Weighted clusters for the spin-1/2 XXZ model on the frustrated bilayer dice lattice, J = (1, 0.8, 0.4, −1), Δ = 3

Spins 1/2 sit on the infinite frustrated bilayer dice lattice. Its 2D cell has six sites (A1, A2, B1 to B4), and B1(−1,0) is B1 shifted by (−1,0) cells. Each cell's 27 bonds form four symmetry classes:
class 1, J₁ = 1: A1–B1, A1–B1(−1,0), A1–B1(−1,1), A1–B2, A1–B2(−1,0), A1–B2(0,−1), A2–B3, A2–B3(−1,0), A2–B3(0,−1), A2–B4, A2–B4(−1,0), A2–B4(−1,1) (in a layer, making separate nets)
class 2, J₂ = 0.8: B1–B4, B2–B3 (rungs, making dimers)
class 3, J₃ = 0.4: A1–A2 (rungs, making dimers)
class 4, J₄ = −1: A1–B3, A1–B3(−1,0), A1–B3(0,−1), A1–B4, A1–B4(−1,0), A1–B4(−1,1), A2–B1, A2–B1(−1,0), A2–B1(−1,1), A2–B2, A2–B2(−1,0), A2–B2(0,−1) (diagonals between the layers, making separate nets)
H = Σ J (SˣᵢSˣⱼ + SʸᵢSʸⱼ + Δ SᶻᵢSᶻⱼ) counts each bond once, with Δ = 3 and ħ = 1. Bound the ground-state energy per site, e.

Bounds are rounded outwards (lower ones down, upper ones up), and a tiny safety margin can shift even round values. Gaps and percentages come from the printed numbers.

Let t₁, t₂, t₃, t₄ be the means of ⟨SˣSˣ + SʸSʸ⟩ over each class and z₁, z₂, z₃, z₄ those of ⟨SᶻSᶻ⟩ over each class. Then e = 2t₁ + (4/15)t₂ + (1/15)t₃ − 2t₄ + 6z₁ + 0.8 z₂ + 0.2 z₃ − 6z₄. One bond splits by its total Sᶻ, with levels −1.25, −0.25, 0.75 in class 1; −1, −0.2, 0.6 in class 2; −0.5, −0.1, 0.3 in class 3; 0.25, 1.25, −0.75 in class 4. Term by term, e ≥ −2 × 1.25 − (1/3) × 1 − (1/6) × 0.5 − 2 × 0.75 > −4.4167.

Any state bounds e from above. These repeat a unit along the given cell vectors, perhaps with commuting or disjoint gates on top, so that interval arithmetic can evaluate them on the infinite lattice.
optimized unit | repeated by | e ≤
six unentangled spins | (1,0) (0,1) | −3.25 + 10⁻⁶
six spins with 27 commuting gates exp(−iθSᶻSᶻ), one a bond, in local axes | (1,0) (0,1) | −3.2736
one 16-site and one 2-site cluster | (1,1) (1,−2) | −3.2646
one 16-site and one 8-site cluster joined by five 4-site and one 3-site gate | (2,−2) (1,1) | −3.2725

For Anderson's cluster bound, spread one cell's total couplings, 12 for t₁, 1.6 for t₂, 0.4 for t₃, −12 for t₄, 36 for z₁, 4.8 for z₂, 1.2 for z₃ and −36 for z₄, over the matching terms in a cluster, to make an operator W. Averaged over its symmetry copies, ⟨W⟩ = 6e in the ground state, so e ≥ λ/6 for its lowest eigenvalue λ. The weights can be tuned, and other terms added with weights that cancel over equivalent places, since neither changes that average. These are six of 48 clusters tried with tuned weights, each the best trade-off of bound and simplicity in its size range, except III, picked as a weaker contrast:
I, B1 with five of its seven neighbours: B1, A1, B4, A2, A1(1,0), A1(1,−1)
II, a triangle with five of its 15 neighbours: A1, A2, B3, B2, B4, B4(−1,1), A2(1,0), A2(0,1)
III, a tetrahedron with four of its 14 neighbours: A1, A2, B2, B3, B2(−1,0), B2(0,−1), B3(−1,0), B3(0,−1)
IV, a triangle with six of its 15 neighbours: A1, A2, B3, B2, B4(−1,0), B4, B4(−1,1), A2(1,0), A2(0,1)
V, a class-1 square with eight of its 24 neighbours: A1, B1, A1(1,0), B2, B3, B4, A2, A2(1,0), B1(0,1), B2(0,−1), B1(−1,1), B2(1,−1)
VI, a class-3 bond with its twelve neighbours: A1, A2, B1, B2, B3, B4, B1(−1,0), B2(−1,0), B2(0,−1), B3(−1,0), B3(0,−1), B4(−1,0), B1(−1,1), B4(−1,1)

The table has certified lower bounds on e, with the number of free weights in brackets. The gap is from a row's best bound to the best trial state's energy, relative to that energy's magnitude, 3.2736.
cluster | sites | bonds by class | equal weights | tuned weights | added pair terms | added four-site terms | gap | seconds
I | 6 | 4+1+1+4 | −3.3321 | −3.3066 (8) | −3.3065 (10) | −3.3064 (30) | 1.0% | 0.4
II | 8 | 8+1+1+6 | −3.3153 | −3.2914 (14) | −3.2912 (16) | −3.2910 (96) | 0.53% | 2
III | 8 | 6+3+1+6 | −3.3100 | none free | none free | none free | 1.1% | 0.4
IV | 9 | 9+1+1+7 | −3.3119 | −3.2847 (18) | −3.2846 (22) | not run | 0.34% | 1
V | 12 | 12+2+2+12 | −3.3004 | −3.2868 (8) | −3.2846 (18) | not run | 0.34% | 3
VI | 14 | 12+6+1+12 | −3.2818 | none free | none free | not run | 0.25% | 1

Number the sites of I from 1 to 6. Each row's terms share its weight evenly.
for | terms | equal weight | mean in a ground state of that W | tuned weight
t₁ | 1–2 | 3 | −0.074 | 3.59
t₁ | 1–5, 1–6 | 6 | −0.075 | 6.4
t₁ | 3–4 | 3 | −0.080 | 2.01
t₂ | 1–3 | 1.6 | −0.034 | 1.6
t₃ | 2–4 | 0.4 | −0.025 | 0.4
t₄ | 1–4 | −3 | 0.006 | 2.28
t₄ | 2–3 | −3 | 0.005 | −5.13
t₄ | 3–5, 3–6 | −6 | 0.004 | −9.15
z₁ | 1–2 | 9 | −0.243 | 20.56
z₁ | 1–5, 1–6 | 18 | −0.243 | 34.43
z₁ | 3–4 | 9 | −0.249 | −18.99
z₂ | 1–3 | 4.8 | −0.238 | 4.8
z₃ | 2–4 | 1.2 | −0.244 | 1.2
z₄ | 1–4 | −9 | 0.237 | −18.46
z₄ | 2–3 | −9 | 0.243 | −12.38
z₄ | 3–5, 3–6 | −18 | 0.243 | −5.16
Equal weights let z₄ be 0.237 on 1–4 but 0.243 on the equivalent 3–5. Tuning gives these two terms the weights −18 and −2.6, and both means become 0.244 in a mixture of the tuned W's lowest states. For total Sᶻ = 0, 1, 2, 3, W's lowest levels are −19.8402, −19.8393, −19.8244, 1.5000. With these rounded weights, interval Cholesky factorization proves W ≥ −19.8402, so e ≥ −3.3067. The table's −3.3066 comes from a separate certificate, with the weights tuned to seven decimals.

The best lower bound is the table's entry for VI with equal weights, whose certificate isn't printed. So −3.2818 ≤ e ≤ −3.2736, which is 0.0236 to 0.0318 below the unentangled state's −3.25. Quantum Monte Carlo on 864 sites at temperature 1/40 gives an uncertified −3.2736 ± 0.0004.
uncertified mean | optimum of cluster VI | best trial state | difference × coefficient in e
t₁ | −0.0278 | −0.0199 | 0.0158
t₂ | −0.0271 | −0.0254 | 0.0005
t₃ | −0.0104 | −0.0088 | 0.0001
t₄ | 0.0016 | 0.0007 | 0.0018
z₁ | −0.2476 | −0.2482 | −0.0036
z₂ | −0.2491 | −0.2488 | 0.0002
z₃ | −0.2454 | −0.2476 | −0.0004
z₄ | 0.2468 | 0.2478 | −0.0060
The last column adds up to 0.0084, which differs from cluster VI's gap of 0.0082 owing to rounding.

Retuning cluster IV, without added terms, at other values of Δ gives these bounds, beside some of its uncertified means:
Δ | e ≥ | z₁ | z₂ | z₃ | z₄
0 | −1.2316 | −0.04 | −0.03 | −0.01 | −0.04
1 | −1.3343 | −0.12 | −0.13 | −0.10 | 0.08
2 | −2.2262 | −0.24 | −0.24 | −0.24 | 0.24
4 | −4.3579 | −0.25 | −0.25 | −0.25 | 0.25
5 | −5.4358 | −0.25 | −0.25 | −0.25 | 0.25
7 | −7.5966 | −0.25 | −0.25 | −0.25 | 0.25
Used as a trial state at another Δ, the original ground state has energy e + (2z₁ + (4/15)z₂ + (1/15)z₃ − 2z₄)(Δ − 3), which can't be below that row's bound. Since e ≤ −3.2736, Δ = 2 gives 2z₁ + (4/15)z₂ + (1/15)z₃ − 2z₄ ≤ (−2.2262 + 3.2736)/(−1) ≤ −1.047.